Which solvable potential comes closest to a potential that changes its power?

In the continuum in three dimensions, H = −∇² + V(r) (ħ = 1, mass ½), with V(r) = 0.5r²/(1 + r). With n radial nodes, bound the levels (n = 1, ℓ = 2), (n = 2, ℓ = 1), (n = 3, ℓ = 0) and (n = 2, ℓ = 3) by pointwise comparison with solvable potentials. Errors, in brackets, are relative to the kinetic energy.

Bounds are rounded outwards (lower ones down, upper ones up). Errors and the gap come from the printed numbers.

Let U be V plus the centrifugal term. If U − W ≥ c everywhere, min–max puts each level above c plus W's level, and U − W ≤ c puts it below. Each c is proved in interval arithmetic, for rounded parameters. Only some of the forms tried are listed. On each side the last is the best, leaving aside any that barely improves on a simpler one. Errors are measured from the middle of the node count's interval.

For n = 1, ℓ = 2, U = 0.5r²/(1 + r) + 6/r², and a validated node count gives 3.1453 < E < 3.1454, with a kinetic energy near 1.16.
- The Coulomb form, W = s(s − 1)/r² − b/r, has the level −b²/(2n + 2s)². With s = 3 and b = 7.83: W = 6/r² − 7.83/r and U − W ≥ 3.557, tightest at r ≈ 4.0. Adding −(7.83/8)² ≈ −0.958 gives E ≥ 2.59 (48%).
- The Pöschl–Teller form, W = α²s(s − 1)/sinh²(αr) − α²b(b + 1) sech²(αr), has the level −α²(b − s − 2n)² if b > s + 2n. With α = 0.12, s = 2.83 and b = 18.7: W = 0.07457616/sinh²(0.12r) − 5.304816 sech²(0.12r) and U − W ≥ 5.9015, tightest at r ≈ 2.3 and 6.2. Adding −(0.12·13.87)² ≈ −2.7702 gives E ≥ 3.131 (1.2%).
- From below, the search found no gain from moving s away from 3 in the Coulomb form.
- The oscillator form, W = s(s − 1)/r² + b²r², has the level b(4n + 2s + 1). With s = 3 and b = 0.22: W = 6/r² + 0.0484r² and U − W ≤ 0.874, tightest at r ≈ 5.0. Adding 0.22·11 ≈ 2.420 gives E ≤ 3.30 (13%).
- The trigonometric Rosen–Morse form, W = s(s − 1)α²/sin²(αr) − bα cot(αr), has the level −b²/(2n + 2s)² + α²(n + s)² inside a wall at π/α. With α = 0.25, s = 4.07 and b = 7.22: W = 0.78093125/sin²(0.25r) − 1.805 cot(0.25r) and U − W ≤ 2.0819, tightest at r ≈ 2.2 and 6.1. Adding 1.2675² − (7.22/10.14)² ≈ 1.0996 gives E ≤ 3.182 (3.2%).
- From above, the search found no gain from moving s away from 3 in the oscillator form.
The gap is 4.4%. This is how far the two best curves lie from U:
r | 1.5 | 2.4 | 5.3 | 6.5 | 7.8
probability inside r | 2% | 15% | 51% | 84% | 98%
Pöschl–Teller, below | 0.0747 | 0.0006 | 0.0084 | 0.0015 | 0.0415
trigonometric Rosen–Morse, above | 0.2008 | 0.0042 | 0.0162 | 0.0044 | 0.1507

For n = 2, ℓ = 1, U = 0.5r²/(1 + r) + 2/r², and a validated node count gives 3.5090 < E < 3.5091, with a kinetic energy near 1.28.
- Pöschl–Teller, with α = 0.13, s = 1.91 and b = 17: W = 0.02937389/sinh²(0.13r) − 5.1714 sech²(0.13r) and U − W ≥ 5.5517, tightest at r ≈ 1.4 and 6.5. Adding −(0.13·11.09)² ≈ −2.0785 gives E ≥ 3.473 (2.8%).
- Oscillator, with s = 2 and b = 0.209: W = 2/r² + 0.043681r² and U − W ≤ 1.006, tightest at r ≈ 5.6. Adding 0.209·13 ≈ 2.717 gives E ≤ 3.73 (17%).
- Trigonometric Rosen–Morse, with α = 0.26, s = 3.09 and b = 6.17: W = 0.43656756/sin²(0.26r) − 1.6042 cot(0.26r) and U − W ≤ 2.233, tightest at r ≈ 1.6 and 6.8. Adding 1.3234² − (6.17/10.18)² ≈ 1.384 gives E ≤ 3.62 (8.7%).

For n = 3, ℓ = 0, U = 0.5r²/(1 + r), and a validated node count gives 3.8731 < E < 3.8732, with a kinetic energy near 1.40.
- Pöschl–Teller, with α = 0.13, s = 0.95 and b = 17.6: W = −0.00080275/sinh²(0.13r) − 5.532384 sech²(0.13r) and U − W ≥ 5.7182, tightest at r ≈ 0.78 and 7.1. Adding −(0.13·10.65)² ≈ −1.9168 gives E ≥ 3.801 (5.2%).
- Trigonometric Rosen–Morse, with α = 0.26, s = 2.32 and b = 5.43: W = 0.20701824/sin²(0.26r) − 1.4118 cot(0.26r) and U − W ≤ 2.508, tightest at r ≈ 1.2 and 7.6. Adding 1.3832² − (5.43/10.64)² ≈ 1.653 gives E ≤ 4.17 (21%).
- Oscillator, with s = 1 and b = 0.201: W = 0.040401r² and U − W ≤ 1.118, tightest at r ≈ 6.1. Adding 0.201·15 ≈ 3.015 gives E ≤ 4.14 (19%).

For n = 2, ℓ = 3, U = 0.5r²/(1 + r) + 12/r², and a validated node count gives 4.3076 < E < 4.3077, with a kinetic energy near 1.55.
- Coulomb, with s = 4 and b = 13.6: W = 12/r² − 13.6/r and U − W ≥ 4.795, tightest at r ≈ 5.3. Adding −(13.6/12)² ≈ −1.284 gives E ≥ 3.51 (51%).
- Pöschl–Teller, with α = 0.096, s = 3.78 and b = 26.6: W = 0.0968454144/sinh²(0.096r) − 6.76601856 sech²(0.096r) and U − W ≥ 7.552, tightest at r ≈ 2.7 and 8.1. Adding −(0.096·18.82)² ≈ −3.2642 gives E ≥ 4.287 (1.3%).
- Oscillator, with s = 4 and b = 0.192: W = 12/r² + 0.036864r² and U − W ≤ 1.261, tightest at r ≈ 6.7. Adding 0.192·17 ≈ 3.264 gives E ≤ 4.53 (14%).
- Trigonometric Rosen–Morse, with α = 0.19, s = 5.65 and b = 12.5: W = 0.94843725/sin²(0.19r) − 2.375 cot(0.19r) and U − W ≤ 2.9148, tightest at r ≈ 2.8 and 8.3. Adding 1.4535² − (12.5/15.3)² ≈ 1.4452 gives E ≤ 4.360 (3.4%).

By these comparisons, the step from (n = 1, ℓ = 2) up to (n = 2, ℓ = 1) is between 0.29 and 0.49, which proves their order.